The 6dπ level of NeH¹⁰⁺ at R = 4 bohr

An electron in ℝ³ has H = −½Δ − 10/r_A − 1/r_B in atomic units, with A and B fixed 4 apart. In ξ = (r_A+r_B)/4 and η = (r_B−r_A)/4, 6dπ has axial angular momentum m = 1, 3 nodes in ξ and one node in η. We enclose the 6dπ eigenvalue E.

Bounds are rounded outwards (lower ones down, upper ones up). Gaps and percentages come from the printed numbers, unless stated otherwise.

At R = 0 the level is the 6d state of charge 11, at −121/72. 5pπ and 6dπ never cross, so at large R they end at −2 (n = 5 on A) and −25/18 (n = 6 on A), 6dπ with parabolic numbers n₁ = 3, n₂ = 1.

With E = −(1/8)p², 2r_Ar_B(H−E) splits into
X = −∂(ξ²−1)∂ + 1/(ξ²−1) + p²(ξ²−1) − 44ξ on ξ > 1 and Y = −∂(1−η²)∂ + 1/(1−η²) + p²(1−η²) − 36η on |η| < 1.
Let α be X's fourth eigenvalue, and β Y's second. Both grow with p, and they cancel at the p of 6dπ. So any p and λ with α ≥ λ ≥ −β prove E ≥ −(1/8)p², and the reverse inequalities prove the reverse.

For a lower bound take p = 3.55 and λ = −2.5, and put ν = 44/2p = 440/71 and x = 7.1(ξ−1). Expand in Laguerre functions, f = √x e^(−x/2) Σ cₖLₖ⁽¹⁾(x), whose squared norms go as the binomials C(k+1,1). X is the diagonal 14.2(k+1) − ν(ν−1) − 44, plus D†D with D = x d/dx + x/2 − 369/71, minus 3.55/(x+14.2). D†D is a sum of squares that link neighbouring k. The last term is −1/4 plus more squares, since f²x/(x+14.2) is the minimum of (f−d)² + xd²/14.2 over a second series d with coefficients dₖ. Dropping the squares that reach k ≥ 5 can only lower X + 2.5. It leaves a diagonal tail ≥ 11.2 and this form, exact in the proof and rounded here:
−59.76c₀² − 91.12c₁² − 94.07c₂² − 68.63c₃² − 14.79c₄² + (4.697c₀ + 2c₁)² + 2(3.697c₁ + 3c₂)² + 3(2.697c₂ + 4c₃)² + 4(1.697c₃ + 5c₄)² + 0.25(c₀ − d₀)² + 0.5(c₁ − d₁)² + 0.75(c₂ − d₂)² + (c₃ − d₃)² + 1.25(c₄ − d₄)² + 0.03521(d₀ − d₁)² + 0.1056(d₁ − d₂)² + 0.2113(d₂ − d₃)² + 0.3521(d₃ − d₄)².
Gaussian elimination, here and below on the exact form, gives the pivots 0.285 (d₀), −37.7 (c₀), 0.637 (d₁), −57.3 (c₁), 1.05 (d₂), −45.5 (c₂), 1.52 (d₃), 14.1 (c₃), 1.52 (d₄), 4.49 (c₄). Each negative one counts an eigenvalue under λ, and with 3 negative pivots, α ≥ −2.5.

On series Σ (2l+1)uₗPₗ⁽¹⁾(η) of associated Legendre functions, Y − 2.5 has the form Σ C(l+1,2)[(2l+1)(l²+l−38.5)uₗ² + 36(l+2)(uₗ−uₗ₊₁)² + 12.6025(l+2)(l+3)(uₗ−uₗ₊₂)²/(2l+3)]. Dropping the squares that reach l ≥ 8 leaves a tail ≥ 33.5 and this symmetric 7×7 band matrix:
l | diagonal | to l+1 | to l+2 | pivot
1 | 28.75 | −108 | −30.25 | 28.7
2 | 160.5 | −432 | −108.0 | −245
3 | 681.3 | −1080 | −252.1 | 1863
4 | 2164 | −2160 | −481.2 | 1833
5 | 5604 | −3780 | −814.3 | 2750
6 | 11265 | −6048 | – | 4174
7 | 14212 | – | – | 1050
With one negative pivot, β ≥ 2.5 and E ≥ −(1/8)(3.55)² ≥ −1.576.

For an upper bound keep every square, but set the coefficients with k ≥ 5 or l ≥ 8 to zero, which can only raise α and β. At p = 3.5, λ = −3.5 and ν = 44/7, X + 3.5 gives
−59.97c₀² − 91.95c₁² − 95.92c₂² − 71.90c₃² − 19.87c₄² + (4.786c₀ + 2c₁)² + 2(3.786c₁ + 3c₂)² + 3(2.786c₂ + 4c₃)² + 4(1.786c₃ + 5c₄)² + 5(0.7857c₄)² + 0.25(c₀ − d₀)² + 0.5(c₁ − d₁)² + 0.75(c₂ − d₂)² + (c₃ − d₃)² + 1.25(c₄ − d₄)² + 0.03571(d₀ − d₁)² + 0.1071(d₁ − d₂)² + 0.2143(d₂ − d₃)² + 0.3571(d₃ − d₄)² + 0.5357d₄²,
with pivots 0.286 (d₀), −37.0 (c₀), 0.638 (d₁), −56.7 (c₁), 1.05 (d₂), −45.4 (c₂), 1.53 (d₃), 13.7 (c₃), 2.05 (d₄), −9.03 (c₄), so α < −3.5. Y − 3.5 gives Σ C(l+1,2)[(2l+1)(l²+l−39.5)uₗ² + 36(l+2)(uₗ−uₗ₊₁)² + 12.25(l+2)(l+3)(uₗ−uₗ₊₂)²/(2l+3)]:
l | diagonal | to l+1 | to l+2 | pivot
1 | 24.9 | −108 | −29.4 | 24.9
2 | 142.5 | −432 | −105 | −326
3 | 631.4 | −1080 | −245 | 1557
4 | 2058 | −2160 | −467.7 | 1572
5 | 5409 | −3780 | −791.5 | 2000
6 | 12213 | −6048 | – | 2106
7 | 24657 | – | – | −4651
With 2 negative pivots, β < 3.5 and E < −1.531.

Keeping N Laguerre and L Legendre terms, and tuning p, gives these bounds on E. The spreads are the distances between the two bounds on α, and on β, at the true p.
N | L | α spread | β spread | lower | upper | gap/(−E) | time
0 | 0 | – | – | −3.67 | none | – | 6 ms
5 | 3 | 0.08 | 34 | −2.27 | −1.20 | 69% | 9 ms
5 | 5 | 0.08 | 8 | −1.73 | −1.48 | 16% | 8 ms
5 | 7 | 0.08 | 1 | −1.569 | −1.539 | 1.9% | 10 ms
5 | 9 | 0.08 | 0.01 | −1.5452 | −1.5427 | 0.16% | 8 ms
6 | 11 | 8×10⁻⁵ | 6×10⁻⁵ | −1.5442324 | −1.5442285 | 0.00025% | 8 ms
8 | 13 | 3×10⁻⁸ | 1×10⁻⁷ | −1.5442300045 | −1.5442300006 | 2.5×10⁻⁷% | 9 ms
The first row, with no squares, solves 16p + 22/p − 484/p² = 74.25. With long cuts but one whole group of squares omitted, the bound is −2.46 without 36(1−η) (59% too low), −1.99 without D†D (29% too low), −1.80 without p²(1−η²) (17% too low) and −1.5462 without the differences of the dₖ (0.13% too low).

Uncertified, the eigenfunctions of X and Y for 6dπ have ⟨ξ⟩ = 2.037, ⟨ξ²⟩ = 5.028, ⟨η⟩ = 0.584 and ⟨η²⟩ = 0.415. So ⟨1/r_A⟩ = (1/2)(2.037 + 0.584)/(5.028 − 0.415) = 0.284, ⟨1/r_B⟩ = (1/2)(2.037 − 0.584)/(5.028 − 0.415) = 0.157. Their unrounded values give ⟨−½Δ⟩ = 1.45 and, by the virial theorem, dE/dR = 0.023.

Changing B's charge at R = 4, cuts that reach a gap of 0.01% before rounding give:
Z_B | p | N | L | E
0 | 3.3 | 6 | 10 | [−1.3890, −1.3888]
0.25 | 3.4 | 6 | 10 | [−1.4274, −1.4273]
0.5 | 3.4 | 6 | 10 | [−1.4661, −1.4660]
0.75 | 3.5 | 6 | 10 | [−1.5051, −1.5049]
1 | 3.5 | 6 | 10 | [−1.5443, −1.5442]
1.25 | 3.6 | 6 | 10 | [−1.5838, −1.5837]
1.5 | 3.6 | 6 | 10 | [−1.6236, −1.6234]